Flux 0 or π in the Hubbard model on the sawtooth chain

Spin-½ electrons move on an infinite one-dimensional lattice with sites A and B in each cell. Each cell's bonds, with the far end's cell offset in brackets, are of two types:
  α (base): A–A(1), with t = 1
  β (teeth): A–B, B–A(1), with t = 1.5
Coordination numbers are 4 for A, and 2 for B.

  H = −Σ_bonds t T_ij + Σ_sites U d_i,

with T_ij = Σ_σ (c†_iσ c_jσ + h.c.), n_i = n_i↑ + n_i↓ and d_i = n_i↑ n_i↓. Here U = 4. In a second model t has the opposite sign on B–A(1), in every cell. Which has the lower ground-state energy per site e, at n = 1/4, 1/2, 1, 5/4 and 3/2 electrons per site?

Bounds are rounded outwards (lower ones down, upper ones up). Gaps come from the printed numbers.

Only the product of signs around a ring matters. The mean diagonal element of the k-th power of the matrix −t_ij sums closed walks of k steps. For k = 2 to 5 it is 5.5, −6.75, 51.375 and −135 in the first model, and 5.5, 6.75, 51.375 and 135 in the second, so rings of three sites tell them apart.

Lower bounds come from Anderson's argument. In a symmetry-averaged state equivalent terms have equal means, so one cell of H − μ Σ n_i has the same mean as any cluster operator h with the same total coefficient for each type of term. That mean is at least the lowest level of h over all particle numbers. In the second model the symmetries may change signs of c, so within a type a hopping on a reversed bond counts with a minus sign. The coefficients are optimized on the sites A0 B0 A1 B1, and then on A0 B0 A1 B1 A2 B2 A3, there with T_ij and S_i·S_j allowed on further pairs (S_i the spin at i), in 2 s a point. Sites are named by position, so B1 is site B of cell 1. Upper bounds are from matrix-product states of bond dimension up to 56. The gap between the two is given relative to the energy that the upper bound gains over uncorrelated sites, filled at random so as to minimize just the on-site terms.

For the first model at n = 1, with sites numbered from 1 as listed, the coefficients on four sites, at μ = 3.45, round to
  h = −T_13 − 1.18 T_12 − 1.49 T_23 − 0.33 T_34 + 1.01 d_1 + 2.99 d_3 + 4.11 d_2 − 0.11 d_4 − 1.28 n_1 − 2.17 n_3 − 3.61 n_2 + 0.16 n_4.
With 0, 1, 2, … electrons the lowest levels are about 0.00, −5.16, −9.17, −9.518, −9.524, −9.528, −9.08, −7.99, −5.80. The proved minimum gives e ≥ [−9.5277 + 3.45 × 2]/2 ≥ −1.3139. A separate certificate, not shown, has less rounded coefficients, and its own minimum over all particle numbers gives −1.3117.

For the second, the coefficients on four sites, at μ = 0.55, round to
  h = −T_13 − 1.18 T_12 + 1.49 T_23 − 0.33 T_34 + 1.01 d_1 + 2.99 d_3 + 4.11 d_2 − 0.11 d_4 + 0.27 n_1 − 0.82 n_3 − 0.49 n_2 − 0.06 n_4.
The levels are about 0.00, −2.18, −3.27, −3.724, −3.727, −3.727, −3.38, 0.64, 5.80. The proved minimum gives e ≥ [−3.7272 + 0.55 × 2]/2 = −1.3136. A separate certificate with less rounded coefficients gives −1.3117.

The table's other lower bounds, including all those on 7 sites, come from separate certificates that are not shown. Unless stated otherwise, what follows uses the better lower bound in each row.
n | model | lower bound, 4 sites | lower bound, 7 sites | upper bound | uncorrelated sites | gap
1/4 | first | −1.0406 | −0.9943 | −0.9443 | 0 | 5.3%
1/4 | second | −0.5406 | −0.5384 | −0.5373 | 0 | 0.20%
1/2 | first | −1.8674 | −1.5838 | −1.5138 | 0 | 4.6%
1/2 | second | −1.0607 | −1.0523 | −1.0514 | 0 | 0.086%
1 | first | −1.3117 | −1.2559 | −1.2410 | 0 | 1.2%
1 | second | −1.3117 | −1.2559 | −1.2410 | 0 | 1.2%
5/4 | first | −0.3386 | −0.2484 | −0.2372 | 1.0000 | 0.91%
5/4 | second | −0.8017 | −0.6604 | −0.6071 | 1.0000 | 3.3%
3/2 | first | 0.9393 | 0.9477 | 0.9486 | 2.0000 | 0.086%
3/2 | second | 0.1326 | 0.4162 | 0.4862 | 2.0000 | 4.6%

The second energy minus the first lies, at
  n = 1/4: between −0.5384 + 0.9443 = 0.4059 and −0.5373 + 0.9943 = 0.457, so the first model is lower.
  n = 1/2: between −1.0523 + 1.5138 = 0.4615 and −1.0514 + 1.5838 = 0.5324, so the first model is lower.
  n = 1: between −1.2559 + 1.2410 = −0.0149 and −1.2410 + 1.2559 = 0.0149, so these bounds do not decide. The energies are in fact equal: up to signs of c the second model reverses every t, and so does particle–hole conjugation.
  n = 5/4: between −0.6604 + 0.2372 = −0.4232 and −0.6071 + 0.2484 = −0.3587, so the second model is lower.
  n = 3/2: between 0.4162 − 0.9486 = −0.5324 and 0.4862 − 0.9477 = −0.4615, so the second model is lower.
The 4-site bounds already decide n = 1/4, 1/2, 5/4 and 3/2. By continuity the two energies cross between n = 1/2 and 5/4.